Confining the equilibrium size of ¹A₁ in two electrons on four charges 1/3 (T shape)

Two electrons move in the continuum around fixed point charges: X(2), X(3) and X(4) are each a distance R from X(1), with X(2) and X(3) opposite and X(4) at right angles to them. In atomic units Ĥ = h₁ + h₂ + 1/r₁₂ + C/R, with h = −∇²/2 − (1/3)/r_X(1) − (1/3)/r_X(2) − (1/3)/r_X(3) − (1/3)/r_X(4). Here C/R is the centres' exact repulsion, so C is 3·(1/9)/1 + 2·(1/9)/1.414 + (1/9)/2 ≈ 0.546. The point group is C2v, with X(1) at (0, 0, −0.25)R, X(2) at (0, 1.00, −0.25)R, X(3) at (0, −1.00, −0.25)R and X(4) at (0, 0, 0.75)R. E(R) is the lowest level in ¹A₁ (totally symmetric). Where is its minimum, with the shape held fixed?

Bounds are rounded outwards (lower ones down, upper ones up), C is rounded down in the bound for small R, and each chord's constant term comes from its rounded slope. Gaps and percentages come from the printed numbers, and the gaps are rounded up.

At each size, h is replaced by certified lower bounds on its levels, and 1/r₁₂ by the smaller (Q r₁₂ Q)⁻¹ on a set Q of orbital pairs. That is Bazley's lower bound on E, and it also gives a ρ below the next level. A normalized ψ of K correlated Gaussians gives the upper bound λ, with residual r = (Ĥ − λ)ψ. For a shift c that makes Ĥ + c positive, (Ĥ − E)(Ĥ − ρ)/(Ĥ + c) ≥ 0. This weighted form of Temple's inequality puts E within the gap μ(ρ + c)/(ρ − λ) of λ, for a certified μ ≥ ⟨r|(Ĥ + c)⁻¹|r⟩, rounded up far enough to cover the rounding of λ. An uncertified scan with a small basis locates the well and guides the choice of sizes. At R = 1.87, where ρ = −0.218 and c = 1.069:

K | λ | weighted gap
8 | −0.2894 | 0.00425·0.851/0.0714 ≤ 0.0507
16 | −0.2909 | 0.000939·0.851/0.0729 ≤ 0.0110
32 | −0.29123 | 0.000194·0.851/0.07323 ≤ 0.00226
64 | −0.291298 | 2.67×10⁻⁵·0.851/0.073298 ≤ 0.000310
128 | −0.2913069 | 3.14×10⁻⁶·0.851/0.0733069 ≤ 0.0000365
256 | −0.29130794 | 3.89×10⁻⁷·0.851/0.07330794 ≤ 0.00000452

The well's lowest upper bound is U = −0.29130794, at R = 1.87. Other sizes, each with its own c, can do with fewer Gaussians where they lie well above that:

R | Bazley | ρ | K | λ | weighted gap | best lower bound L | seconds
0.6 | 0.0043 | 0.141 | 8 | 0.0180 | 0.00556·1.801/0.1230 ≤ 0.0815 | 0.0043 | 22
1.3 | −0.2765 | −0.178 | 32 | −0.27005 | 0.000147·1.232/0.09205 ≤ 0.00197 | −0.27202 | 22
1.7 | −0.2955 | −0.212 | 128 | −0.2900227 | 2.67×10⁻⁶·1.057/0.0780227 ≤ 0.0000362 | −0.2900589 | 31
1.825 | −0.2965 | −0.216 | 256 | −0.29122011 | 4.40×10⁻⁷·0.865/0.07522011 ≤ 0.00000506 | −0.29122517 | 81
1.858 | −0.2963 | −0.217 | 256 | −0.29129998 | 4.34×10⁻⁷·0.87/0.07429998 ≤ 0.00000509 | −0.29130507 | 88
1.87 | −0.2964 | −0.218 | 256 | −0.29130794 | 3.89×10⁻⁷·0.851/0.07330794 ≤ 0.00000452 | −0.29131246 | 88
1.888 | −0.2962 | −0.217 | 256 | −0.29129983 | 4.52×10⁻⁷·0.854/0.07429983 ≤ 0.00000520 | −0.29130503 | 91
1.92 | −0.2961 | −0.218 | 256 | −0.29122907 | 6.46×10⁻⁷·0.838/0.07322907 ≤ 0.00000740 | −0.29123647 | 80
2.06 | −0.2952 | −0.221 | 128 | −0.2901933 | 3.49×10⁻⁶·0.814/0.0691933 ≤ 0.0000411 | −0.2902344 | 37
2.7 | −0.2804 | −0.220 | 64 | −0.277278 | 3.27×10⁻⁵·0.678/0.057278 ≤ 0.000388 | −0.277666 | 24
5.5 | −0.2178 | −0.218 | 8 | −0.2105 | no bound | −0.2178 | 50
12 | −0.1514 | −0.150 | 8 | −0.1496 | no bound | −0.1514 | 46

Scaling lengths by R turns R²Ĥ into a kinetic energy plus R times a fixed potential, so R²E is concave and lies above its chords. Between sizes a and b, R²(E − U) is therefore at least its own chord less |U|(R − a)(b − R). Give each size with L > U the reach w = R√((L − U)/|U|), rounded down. By Cauchy–Schwarz, E stays above U between two sizes whose reaches add up to more than the step between them:

R | L − U | w | w + next w, against the step
0.6 | 0.29560794 | 0.604 | 0.938 > 0.7
1.3 | 0.01928794 | 0.334 | 0.445 > 0.4
1.7 | 0.00124904 | 0.111 | 0.1417 > 0.125
1.825 | 0.00008277 | 0.0307 | 0.03653 > 0.033
1.858 | 0.00000287 | 0.00583 | —
1.87 | −0.00000452 | no reach | —
1.888 | 0.00000291 | 0.00596 | 0.03596 > 0.032
1.92 | 0.00007147 | 0.03 | 0.155 > 0.14
2.06 | 0.00107354 | 0.125 | 0.709 > 0.64
2.7 | 0.01364194 | 0.584 | 3.344 > 2.8
5.5 | 0.07350794 | 2.76 | 11.07 > 6.5
12 | 0.13990794 | 8.31 | —

For small R, uniting the centres and dropping the electrons' repulsion (1s², charge 4/3) gives E ≥ −16/9 + 0.546/R, which is at least 0.04 up to R = 0.3. Its reach there is 0.319, and 0.923 > 0.3 joins it to R = 0.6. For large R, the lowest level of h is above −0.1414 at R = 12 and never falls on stretching (Lieb and Simon), so from there on E ≥ −0.2828 > U. Over all R, then, E is lowest between R = 1.858 and 1.888 (±0.80%). The chords there, rounded down to R²E ≥ 1.01612903 − 1.08813881R and 1.02574468 − 1.09328087R, keep E above −0.2913130 and −0.2913160, so that minimum is in [−0.2913160, −0.29130794]. The minimum is between 0.18019682 and 0.1802049 below separated centres with one 1s electron on a charge 1/3 and one 1s electron on another charge 1/3 (−1/18 − 1/18 = −1/9), a depth known to ±0.0022%. Other ways of breaking up, or of changing shape, may lie lower. Bazley's bounds alone first exceed U at R = 1.3 and 2.7, going outwards.